A one-dimensional cluster A₃BC with contact forces

The real line holds three bosons A of mass 1, one particle B of mass 1 and one particle C of mass 2. H = Σpᵢ²/2mᵢ + Σgᵢⱼδ(xᵢ − xⱼ) over ten pairs (ħ = 1), where g(AA) = −4, g(AB) = 1, g(AC) = −1 and g(BC) = −4. Is A₃BC stable, and where is the bottom E of its spectrum?

Decimal bounds, including those on the margin of stability, are rounded outwards (lower ones down, upper ones up). Percentages come from the printed bounds.

A pair of reduced mass μ has the cusp exp(−κ|x|), with κ = −μg: κ(AA) = 4 × 1/2 = 2, κ(AB) = −1 × 1/2 = −1/2, κ(AC) = 1 × 2/3 = 2/3 and κ(BC) = 4 × 2/3 = 8/3. So A₂ is bound at −½ × 2 × 4 = −4, AC is bound at −½ × 2/3 × 1 = −1/3 and BC is bound at −½ × 8/3 × 4 = −16/3.

Hall–Post: the internal kinetic energy is the sum of the pairs' relative ones with weights (mᵢ + mⱼ)/6, and each weight divides that pair's energy. Dropping the AB repulsion leaves E ≥ −3 × 4/(1/3) − 3 × (1/3)/(1/2) − (16/3)/(1/2) = −146/3 ≥ −48.6667.

Barta: E is at least the least Hψ/ψ of any positive ψ. The product ψ of the ten cusps cancels every δ, and decays in each gap at the rate a = Σκ of the pairs spanning it. With vᵢ = −∂ᵢ ln ψ/mᵢ, the ten orderings up to reflection have
ordering | a | v | Hψ/ψ = −Σ½mv² | probability, rounded to sum to 1
AAABC | 25/6, 13/3, 1/2, 14/3 | −25/6, −1/6, 23/6, −25/6, 7/3 | −181/6 | 0.1670
AAACB | 25/6, 13/3, 1/2, 7/6 | −25/6, −1/6, 23/6, −1/3, 7/6 | −101/6 | 0.6681
AABAC | 25/6, 13/3, 15/2, 14/3 | −25/6, −1/6, −19/6, 17/6, 7/3 | −139/6 | 0.0111
AABCA | 25/6, 13/3, 15/2, 25/6 | −25/6, −1/6, −19/6, 5/3, 25/6 | −151/6 | 0.0125
AACAB | 25/6, 13/3, 19/3, 7/6 | −25/6, −1/6, −1, 31/6, 7/6 | −427/18 | 0.0527
AACBA | 25/6, 13/3, 19/3, 25/6 | −25/6, −1/6, −1, 13/6, 25/6 | −373/18 | 0.0148
ABAAC | 25/6, 19/3, 15/2, 14/3 | −25/6, −13/6, −7/6, 17/6, 7/3 | −127/6 | 0.0076
ABACA | 25/6, 19/3, 15/2, 25/6 | −25/6, −13/6, −7/6, 5/3, 25/6 | −139/6 | 0.0085
ACAAB | 25/6, 15/2, 19/3, 7/6 | −25/6, −5/3, 7/6, 31/6, 7/6 | −157/6 | 0.0305
BAAAC | 7/6, 19/3, 15/2, 14/3 | −7/6, −31/6, −7/6, 17/6, 7/3 | −145/6 | 0.0272
The least value, in AAABC, proves E ≥ −181/6 ≥ −30.1667. The probabilities go as 1/Πa, and averaging with their unrounded values gives E ≤ −20.2263.

The v need not be a gradient. Squaring ∂ᵢ + mᵢvᵢ proves E ≥ −max Σ½mv² whenever the separation speeds of two neighbours, before and after their exchange, add up to at least −2g: 8 for AA, −2 for AB, 2 for AC and 8 for BC. The optimum rounds to this, with v reversed and negated in mirror images.
ordering | v | Σ½mv²
AAABC | −4.08, −0.08, 3.92, −2.85, 1.53 | 22.41175
AAACB | −4.83, −0.83, 3.17, −0.38, 3.24 | 22.42655
AABAC | −4.4, −0.4, −2.63, 2.14, 2.64 | 22.47785
AABCA | −4.11, −0.11, −2.99, 1.91, 3.41 | 22.3843
AACAB | −4.3, −0.3, −0.51, 5.04, 0.57 | 22.41335
AACBA | −4.24, −0.24, −1.05, 2.05, 4.52 | 22.43655
ABAAC | −4.52, −1.67, −1.44, 2.56, 2.55 | 22.42575
ABACA | −4.41, −1.91, −1.03, 1.78, 3.79 | 22.429
ACAAB | −3.98, −1.23, 0.98, 4.98, 0.48 | 22.4287
BAAAC | −0.38, −5.23, −1.23, 2.77, 2.02 | 22.42195
In AAABC, for instance, AA has 2 × 4 = 8, AB has −6.77 + 4.77 = −2 with AABAC and BC has 4.38 + 3.62 = 8 with AAACB. Hence E ≥ −22.47785.

For an upper bound, let the rate in a gap depend freely on the two groups that it separates: a = 4.4 for A–A₂BC, 2.2 for B–A₃C, 4.1 for C–A₃B, 4.8 for A₂–ABC, 6.7 for AB–A₂C, 7.4 for AC–A₂B and 1.2 for BC–A₃.
ordering | probability | v | Σ½mv² | contacts Σga
AAABC | 0.2298 | −4.4, −0.4, 3.6, −2.9, 2.05 | 24.65 | −17.6 − 19.2 + 1.2 − 16.4 = −52
AAACB | 0.4283 | −4.4, −0.4, 3.6, −0.5, 2.2 | 18.91 | −17.6 − 19.2 − 1.2 − 8.8 = −46.8
AABAC | 0.0373 | −4.4, −0.4, −2.6, 3.3, 2.05 | 22.79 | −17.6 + 4.8 + 7.4 − 4.1 = −9.5
AABCA | 0.0347 | −4.4, −0.4, −2.6, 1.5, 4.4 | 25.07 | −17.6 + 4.8 − 29.6 − 4.4 = −46.8
AACAB | 0.0767 | −4.4, −0.4, −0.95, 4.5, 2.2 | 23.21 | −17.6 − 4.8 − 6.7 + 2.2 = −26.9
AACBA | 0.0384 | −4.4, −0.4, −0.95, 2.3, 4.4 | 22.99 | −17.6 − 4.8 − 26.8 + 4.4 = −44.8
ABAAC | 0.0267 | −4.4, −2.3, −0.7, 3.3, 2.05 | 22.22 | 4.4 + 6.7 − 29.6 − 4.1 = −22.6
ABACA | 0.0249 | −4.4, −2.3, −0.7, 1.5, 4.4 | 24.50 | 4.4 + 6.7 − 7.4 − 4.4 = −0.7
ACAAB | 0.0498 | −4.4, −1.5, 0.7, 4.5, 2.2 | 24.72 | −4.4 − 7.4 − 26.8 + 2.2 = −36.4
BAAAC | 0.0534 | −2.2, −4.5, −0.7, 3.3, 2.05 | 22.44 | 2.2 − 26.8 − 29.6 − 4.1 = −58.3
The unrounded entries give E ≤ −21.5268, and sums of 3, 8 and 24 such functions, with identical particles told apart and then symmetrized, give −21.6582, −21.7603 and −21.7916 (2.3 s).

Against E ≤ −21.7916, relative gaps are 123% for Hall–Post, 38% for Barta and 2.9% for the unrounded v, whose bound is −22.4199 (20 ms). Dropping the AB repulsion lowers that to −24.844. Uncertified, the optimum's multipliers (and the trial state) give probability 0.301 (0.379) to AAACB, 0.317 (0.254) to AAABC and 0.133 (0.087) to AACAB, the trial state's three likeliest orderings, while ⟨δ⟩ is 2.75 (2.70) for AA, 0.23 (0.59) for AB, 1.27 (1.12) for AC and 2.17 (2.39) for BC.

The same bound on the fragments gives thresholds of −64/3 for BC + A₃, at least −19.2309 for B + A₃C, at least −16.0001 for C + A₃B, at least −9.6029 for A + A₂BC, at least −9.3588 for A₂ + ABC, at least −5.4036 for AB + A₂C and at least −4.3335 for AC + A₂B. So A₃BC is stable, by at least 0.4582 and at most 1.0866, against BC + A₃.